Cutting a benzenoid C₃₀H₁₆ hydrocarbon of eight rings into fragments: lower bounds in the Hubbard model

The molecule is C₃₀H₁₆, with the SMILES c1ccc2c(c1)c1cccc3c4cccc5c6ccccc6c6ccc2c(c13)c6c54. Its 30 carbons, numbered in that order, have one π orbital each, and the 37 bonds are 1–2–3–4–5–6, 7–8–…–28, 29–30, 1–6, 4–26, 5–7, 7–28, 11–28, 12–30, 16–30, 17–22, 23–29 and 27–29. The Hamiltonian is H = −t Σ hᵢⱼ + U Σ nᵢ↑nᵢ↓, where hᵢⱼ = Σσ (c†ᵢσ cⱼσ + h.c.) hops along a bond. Here t = 1 and U = 4, so energies are in units of t.

We bound E₀, the lowest energy of this finite lattice model with 30 π electrons, using interacting pieces of at most six atoms.

Bounds are rounded outwards (lower ones down, upper ones up), unless marked “about”. Gaps and percentages come from the printed numbers.

From above, the best determinant found, which breaks spin symmetry with |n↑ − n↓| up to 0.77, gives −16.961 and a matrix-product state of bond dimension 300 gives E₀ ≤ −20.519, with a hopping energy of −35.2. For a lower bound, put xᵢ = nᵢ − 1 and qᵢ = xᵢ²/2. Since Σxᵢ = 0, the on-site terms equal 4Σqᵢ. If H is cut into pieces, E₀ is at least the sum of their lowest eigenvalues, each taken over all electron numbers N and spins S (Anderson's bound).

Start with the stars (an atom and its neighbours). Each term is shared equally among those of the 30 pieces that contain it. Like pieces share a row.

piece | how many | N, S | energy ≥
−(1/2)(h₁₂ + h₂₃) + (4/3)(q₁ + q₂ + q₃) | 6 | 3, 1/2 | −0.7932
−(1/2)(h₁₆ + h₅₆) + (4/3)(q₁ + q₆) + q₅ | 10 | 3, 1/2 | −0.8247
−(1/2)(h₃₄ + h₄₅ + h₄,₂₆) + (4/3)q₃ + q₄ + q₅ + q₂₆ | 10 | 4, 1 | −1.1430
−(1/2)(h₇,₂₈ + h₁₁,₂₈ + h₂₇,₂₈) + q₇ + q₁₁ + q₂₇ + q₂₈ | 4 | 4, 1 | −1.1701

So E₀ ≥ −6×0.7932 − 10×0.8247 − 10×1.1430 − 4×1.1701 = −29.1166. The pieces' ground states disagree: ⟨h₃₄⟩ is 0.99 in {3, 4, 5, 26} but 1.32 in {2, 3, 4} (the symmetry-averaged trial state has 0.97), and ⟨q₂₇⟩ is 0.089 in {7, 11, 27, 28} but 0.187 in {26, 27, 28, 29} (the trial state has 0.137). Moving a little of a term to the piece where it contributes the higher energy raises the sum.

The next table tunes the shares, then adds a free-electron piece that spans the whole graph (its minimum is −Σ|one-electron levels|), and then lets overlapping pieces trade terms Sᵢ·Sⱼ, xᵢxⱼ and longer hops that cancel in the sum.

pieces | how many | atoms in each | equal | tuned | free piece | trades | gap/hopping energy | seconds
bonds | 37 | 2 | −50.00 | −49.85 | −36.40 | −36.40 | 45% | 4.1
stars | 30 | 3–4 | −29.12 | −25.34 | −25.34 | −25.24 | 13% | 7.0
connected triples | 58 | 3 | −32.88 | −30.19 | −28.95 | −28.92 | 24% | 17
hexagons | 8 | 6 | −27.20 | −26.80 | −26.27 | −26.21 | 16% | 18
connected sets of four | 109 | 4 | −32.76 | −24.78 | −24.78 | −24.10 | 10% | 100
bonds with all their neighbours | 37 | 4–6 | −28.55 | −24.14 | −24.14 | −23.17 | 7.5% | 110

For the bonds with all their neighbours, the three steps remove 55%, 0% and 12% of the equal shares' gap. The stars end above the hexagons, although the latter have up to six atoms. Without the free piece, the tuned bonds do worse than simply dropping U, which gives about −43.07.

Here is a whole certificate on the stars, with the shares from the column “tuned” rounded. Copies are images under the twofold symmetry of H. A piece's slack is its mean in the symmetry-averaged trial state less its bound.

piece | copies | N, S | energy ≥ | slack
−0.5h₁₂ − 0.6h₂₃ − 0.2q₁ + 3.7q₂ + 0.9q₃ | 2 | 2, 0 or 4, 0 | −0.800 | 0.128
−0.5h₁₂ − 0.6h₁₆ + 3.7q₁ − 0.2q₂ + 0.8q₆ | 2 | 2, 0 or 4, 0 | −0.814 | 0.131
−0.4h₁₆ − 0.3h₅₆ + 0.5q₁ − 0.1q₅ + 2.5q₆ | 2 | 2, 0 or 4, 0 | −0.505 | 0.096
−0.4h₂₃ − 0.3h₃₄ + 0.5q₂ + 2.4q₃ − 0.1q₄ | 2 | 2, 0 or 4, 0 | −0.516 | 0.096
−0.7h₃₄ − 0.5(h₄₅ + h₄,₂₆) + 0.7q₃ + 4.1q₄ | 2 | tie, 3 to 5 electrons | −1.119 | 0.226
−0.5(h₄₅ + h₅₇) − 0.7h₅₆ + 4.1q₅ + 0.7q₆ | 2 | tie, 3 to 5 electrons | −1.119 | 0.222
−0.5(h₄,₂₆ + h₂₆,₂₇) − 0.6h₂₅,₂₆ + 0.4q₂₅ + 4.1q₂₆ | 2 | tie, 3 to 5 electrons | −1.043 | 0.224
−0.5(h₅₇ + h₇,₂₈) − 0.7h₇₈ + 4.1q₇ + 0.7q₈ | 2 | tie, 3 to 5 electrons | −1.119 | 0.221
−0.3h₇₈ − 0.4h₈₉ − 0.1q₇ + 2.7q₈ + 0.3q₉ | 2 | 2, 0 or 4, 0 | −0.513 | 0.111
−0.5(h₇,₂₈ + h₁₁,₂₈ + h₂₇,₂₈) + 3.9q₂₈ | 2 | tie, 2 to 6 electrons | −1.013 | 0.210
−0.6(h₈₉ + h₉,₁₀) + 0.6(q₈ + q₁₀) + 3.4q₉ | 2 | 3, 1/2 | −0.896 | 0.143
−0.4h₉,₁₀ − 0.3h₁₀,₁₁ + 0.3q₉ + 2.7q₁₀ − 0.1q₁₁ | 2 | 2, 0 or 4, 0 | −0.513 | 0.113
−0.7h₁₀,₁₁ − 0.5(h₁₁,₁₂ + h₁₁,₂₈) + 0.7q₁₀ + 4.1q₁₁ | 2 | tie, 3 to 5 electrons | −1.119 | 0.227
−0.4h₂₃,₂₄ − 0.5h₂₄,₂₅ − 0.1q₂₃ + 2.9q₂₄ + 0.7q₂₅ | 2 | 3, 1/2 | −0.663 | 0.115
−0.5(h₂₃,₂₉ + h₂₇,₂₉ + h₂₉,₃₀) + 4q₂₉ + 0.1q₃₀ | 2 | tie, 3 to 5 electrons | −0.988 | 0.217

So E₀ ≥ −2×0.800 − 2×0.814 − 2×0.505 − 2×0.516 − 2×1.119 − 2×1.119 − 2×1.043 − 2×1.119 − 2×0.513 − 2×1.013 − 2×0.896 − 2×0.513 − 2×1.119 − 2×0.663 − 2×0.988 = −25.480. The slacks of all copies add up to 4.960, which is this certificate's gap up to rounding, and 9% of that lies in the piece on {10, 11, 12, 28} and its image. The best entry in the table of all the cuts gives −23.17 ≤ E₀ ≤ −20.519.